Effective mass along ∇x from the ground state's density, in a body-centred cubic lattice with space group Ia3̄d

In the infinite continuum, H = −∇² + (∇²√ρ)/√ρ has ground state √ρ, where

ρ = 1 + 0.25 C₁ + 0.25 C₂
C₁ = sin 2x cos y sin z + cyclic
C₂ = cos(2x + 2y) + cos(2x − 2y) + cyclic

For small k along ∇x the lowest band is φ|k|². Bound φ = m/m*, which is also a mean-field condensate's superfluid fraction at this density. “+ cyclic” adds the two images, under x → y → z → x, of all the terms before it in its sum.

Bounds are rounded outwards (lower ones down, upper ones up). Percentages come from the printed numbers.

For periodic u, the state √ρ exp(iκ(x + u)) has energy κ²J, where J = ⟨ρ|∇(x + u)|²⟩ is a mean over the cell. The best u is exact to order κ², so φ = min J. Subdividing the cell proves 0.24 ≤ ρ ≤ 2.51, so φ ≥ 0.24. By Cauchy–Schwarz, any conserved current also gives a lower bound. A uniform one gives φ ≥ 1/⟨1/ρ⟩ ≥ 0.80, and straight streamlines (Leggett) the mean of each line's harmonic mean, φ ≥ 0.84. At fixed x, ρ averages to 1, so no u(x) improves on φ ≤ 1.

Any u has a residual r = ∇·ρ∇(x + u), and correcting it would lower J by exactly ⟨r (−∇·ρ∇)⁻¹ r⟩. Replacing ρ there by its extremes puts the minimum between J − R/0.24 and J − R/2.51, where R = ⟨r (−∇²)⁻¹ r⟩. These 19 waves are needed, with −∇²f = tf:

wave | t | mean square
f₁ = cos 2x cos y sin z | 6 | 1/8
f₂ = cos x sin 2y cos z − sin x sin y sin 2z | 6 | 1/4
f₃ = sin 2x cos 2y + sin 2x cos 2z | 8 | 1/2
f₄ = cos 3y sin z + cos y sin 3z | 10 | 1/2
f₅ = cos 3x sin 2y cos z + sin 3x sin y sin 2z | 14 | 1/4
f₆ = cos 2x cos 3y sin z − cos 2x cos y sin 3z | 14 | 1/4
f₇ = sin x sin 3y sin 2z + cos x sin 2y cos 3z | 14 | 1/4
f₈ = sin 4x | 16 | 1/2
f₉ = cos x sin 4y cos z + sin x sin y sin 4z | 18 | 1/4
f₁₀ = sin 4x cos 2y − sin 4x cos 2z | 20 | 1/2
f₁₁ = sin 2x cos 4y − sin 2x cos 4z | 20 | 1/2
f₁₂ = sin 3x sin 3y sin 2z − cos 3x sin 2y cos 3z | 22 | 1/4
f₁₃ = cos 2x cos 3y sin 3z | 22 | 1/8
f₁₄ = sin 4x cos 2y cos 2z | 24 | 1/8
f₁₅ = sin 2x cos 4y cos 2z + sin 2x cos 2y cos 4z | 24 | 1/4
f₁₆ = cos 4x cos 3y sin z + cos 4x cos y sin 3z | 26 | 1/4
f₁₇ = cos 3x sin 4y cos z − sin 3x sin y sin 4z | 26 | 1/4
f₁₈ = cos x sin 4y cos 3z − sin x sin 3y sin 4z | 26 | 1/4
f₁₉ = sin 4x cos 4y + sin 4x cos 4z | 32 | 1/2

∇x·∇C₁ = 2 f₁ + f₂ and ∇x·∇C₂ = −4 f₃. So u = 0 has r = 0.5 f₁ + 0.25 f₂ − f₃ and R = 0.5²×(1/8)/6 + 0.25²×(1/4)/6 + 1²×(1/2)/8 ≈ 0.07031, giving 0.707 ≤ φ ≤ 0.972, which gains nothing from below. Next vary u in f₁, f₂ and f₃.

−∇·(C₁∇f₁) = (3/8) f₂ + (7/8) f₅ − (7/8) f₇ + f₈ + (5/4) f₁₀ + (11/8) f₁₂ − (3/2) f₁₄
−∇·(C₂∇f₁) = −f₁ + 2 f₄ − 3 f₆ + 5 f₁₃ + 6 f₁₆
−∇·(C₁∇f₂) = (3/4) f₁ − (3/8) f₂ + (1/2) f₃ + (7/8) f₅ − (7/4) f₆ + (7/8) f₇ − (5/4) f₁₁ + (11/8) f₁₂ − (11/4) f₁₃ − (3/2) f₁₅
−∇·(C₂∇f₂) = f₂ + 3 f₅ + 3 f₇ + 8 f₉ − 5 f₁₂ + 6 f₁₇ + 6 f₁₈
−∇·(C₁∇f₃) = f₂ + (3/2) f₄ − 2 f₅ + 2 f₇ + (5/2) f₉ + 3 f₁₂ − (7/2) f₁₆ − (7/2) f₁₇
−∇·(C₂∇f₃) = 4 f₃ + 8 f₈ + 24 f₁₄ + 12 f₁₅ + 8 f₁₉

With coefficients c₁, c₂ and c₃, J = 1 − 0.125 c₁ − 0.125 c₂ + c₃ + 0.71875 c₁² + 0.046875 c₁c₂ + 1.5390625 c₂² + 0.125 c₂c₃ + 4.5 c₃². Near its minimum, u = 0.09 f₁ + 0.04 f₂ − 0.11 f₃ has J ≈ 0.9361 and
r = −0.025 f₁ + 0.0228125 f₂ − 0.015 f₃ − 0.00375 f₄ − 0.1134375 f₅ + 0.085 f₆ + 0.0359375 f₇ + 0.1975 f₈ − 0.01125 f₉ − 0.028125 f₁₀ + 0.0125 f₁₁ + 0.0878125 f₁₂ − 0.085 f₁₃ + 0.69375 f₁₄ + 0.345 f₁₅ − 0.23125 f₁₆ − 0.15625 f₁₇ − 0.06 f₁₈ + 0.22 f₁₉.
Then R ≈ 0.00709 (its largest parts being 35% from f₁₄, 17% from f₁₅ and 17% from f₈), so 0.906 ≤ φ ≤ 0.934. The best u has the symmetry of ∇x·∇ρ, and all such waves up to a cutoff give:

symmetrized waves in u | J ≤ | φ ≥ | φ ≤ | width/(1 − φ) | time
3 with t ≤ 8 | 0.937 | 0.905 | 0.934 | 41% | 1 ms
7 with t ≤ 14 | 0.936 | 0.906 | 0.933 | 38% | 1 ms
19 with t ≤ 26 | 0.9302 | 0.9257 | 0.9298 | 5.8% | 1 ms
45 with t ≤ 50 | 0.92922 | 0.92830 | 0.92913 | 1.2% | 7 ms
105 with t ≤ 86 | 0.92900 | 0.92884 | 0.92898 | 0.20% | 2 ms
233 with t ≤ 146 | 0.9289586 | 0.9289514 | 0.9289580 | 0.0093% | 5 ms
519 with t ≤ 250 | 0.92895664 | 0.92895638 | 0.92895662 | 0.00034% | 20 ms

So 1.07647653 ≤ m*/m ≤ 1.07647681. Second order in ρ − 1 gives 1 − 0.07031, which is provably too high, by about 1.0% of 1 − φ.

Changing the modulation gives:

ρ | second order | certified φ
1 + 0.125 C₁ + 0.125 C₂ | 0.9824 | [0.9828, 0.9829]
1 − 0.125 C₁ − 0.125 C₂ | 0.9824 | [0.9806, 0.9807]
1 + 0.25 C₂ | 0.9375 | [0.9393, 0.9394]
1 + 0.25 C₁ | 0.9922 | [0.9922, 0.9923]